Random isotopes in a harmonic simple cubic lattice: the zero-point energy

Atoms of mass 1 on the infinite simple cubic lattice have one displacement x each. A site has 6 neighbours. A bond costs ½K(x_i − x_j)², with K = 1. Independently, with probability 1/2, each atom has its mass multiplied by 1/4.
Bound the quantum ground-state energy per atom, e, with ħ = 1.

Bounds and ranges, including those in percent, are rounded outwards (lower ends down, upper ends up). Gaps and other percentages come from the printed bounds.

Let ξ = 1 or 4 be the factor on an atom's inverse mass, so that ξ_k = ⟨ξᵏ⟩ = 5/2, 17/2, 65/2, 257/2, 1025/2. With D the force-constant matrix in mass-weighted coordinates, e = ½ tr √D per atom. This is 1.19376 to 1.19381 if every ξ = 1, and 2.38752 to 2.38762 if every ξ = 4. It is jointly concave in the ξ's and, as a trace norm, jointly convex in their square roots. By Jensen's inequality, the uniform crystal with ξ = 5/2 gives e ≤ 1.8876, and that with ξ = 9/4 = ⟨√ξ⟩² gives e ≥ 1.7906. The latter is also the energy of two pure domains, up to rounding.

At most μ₀ = 1 mode per atom can have ω > 0. The moments μ_k = tr Dᵏ per atom are sums over closed walks on the atoms. Staying has the weight 6/m, and stepping along a bond −K/m. Using one atom j times brings a factor ξ_j:
μ₁ = 6ξ₁ = 15
μ₂ = 36ξ₂ + 6ξ₁² = 687/2
μ₃ = 216ξ₃ + 108ξ₁ξ₂ = 9315
μ₄ = 1296ξ₄ + 864ξ₁ξ₃ + 438ξ₂² + 60ξ₁²ξ₂ + 24ξ₁⁴ = 545013/2
μ₅ = 7776ξ₅ + 6480ξ₁ξ₄ + 6660ξ₂ξ₃ + 900ξ₁²ξ₃ + 900ξ₁ξ₂² + 720ξ₁³ξ₂ = 8347725

Now 2e sums ω over the modes, and μ_k sums ω²ᵏ. By Hölder's inequality, e ≤ ½√(μ₀μ₁) ≤ 1.9365 and e ≥ ½√(μ₁³/μ₂) ≥ 1.5672. Polynomials that are nonnegative for ω ≥ 0 and have no odd power beyond ω, summed over the modes, do better:
(ω − 3)²(ω − 5)²(ω² + 16ω + 79) = ω⁶ − 83ω⁴ + 3811ω² − 15360ω + 17775 ≥ 0, so 30720e ≤ 17775μ₀ + 3811μ₁ − 83μ₂ + μ₃, or e ≤ 1.8146.
ω(ω − 4)²(ω − 5)²(101ω³ + 1818ω² + 11821ω + 29160) = 101ω⁸ − 8682ω⁶ + 291381ω⁴ − 5769200ω² + 11664000ω ≥ 0, so 23328000e ≥ 5769200μ₁ − 291381μ₂ + 8682μ₃ − 101μ₄, or e ≥ 1.7060.

Such polynomials with n double roots need the moments up to μ_2n, and the best roots are Gauss nodes. The moments are exact, from an expansion in the fluctuations of ξ with the listed number of terms.
n | μ_2n/μ_(2n−1) | terms | e ≥ | e ≤ | gap/upper bound | seconds from n − 1 to n
2 | 29.3 | 260 | 1.727 | 1.810 | 4.6% | 0.003
3 | 31.7 | 2196 | 1.7757 | 1.7981 | 1.2% | 0.008
4 | 33.3 | 17372 | 1.7856 | 1.7957 | 0.56% | 0.04
5 | 34.5 | 133252 | 1.7893 | 1.7946 | 0.30% | 0.3
6 | 35.4 | 1009256 | 1.79142 | 1.79411 | 0.15% | 3
In all, 1.79142 ≤ e ≤ 1.79411.

The random mixture lies 0.03% to 0.20% above two pure domains, so zero-point motion strictly favours demixing. At other probabilities, with n = 5 or the domains for the lower bound:
probability | μ₁ | μ₂ | e ≥ | e ≤ | excess over domains
0.1 | 7.8 | 100.14 | 1.31313 (domains) | 1.31505 | at most 0.15%
0.25 | 10.5 | 189.375 | 1.4922 (domains) | 1.4954 | at most 0.22%
0.75 | 19.5 | 504.375 | 2.0890 (domains) | 2.0922 | at most 0.15%
0.9 | 22.2 | 604.14 | 2.26814 (domains) | 2.26987 | at most 0.077%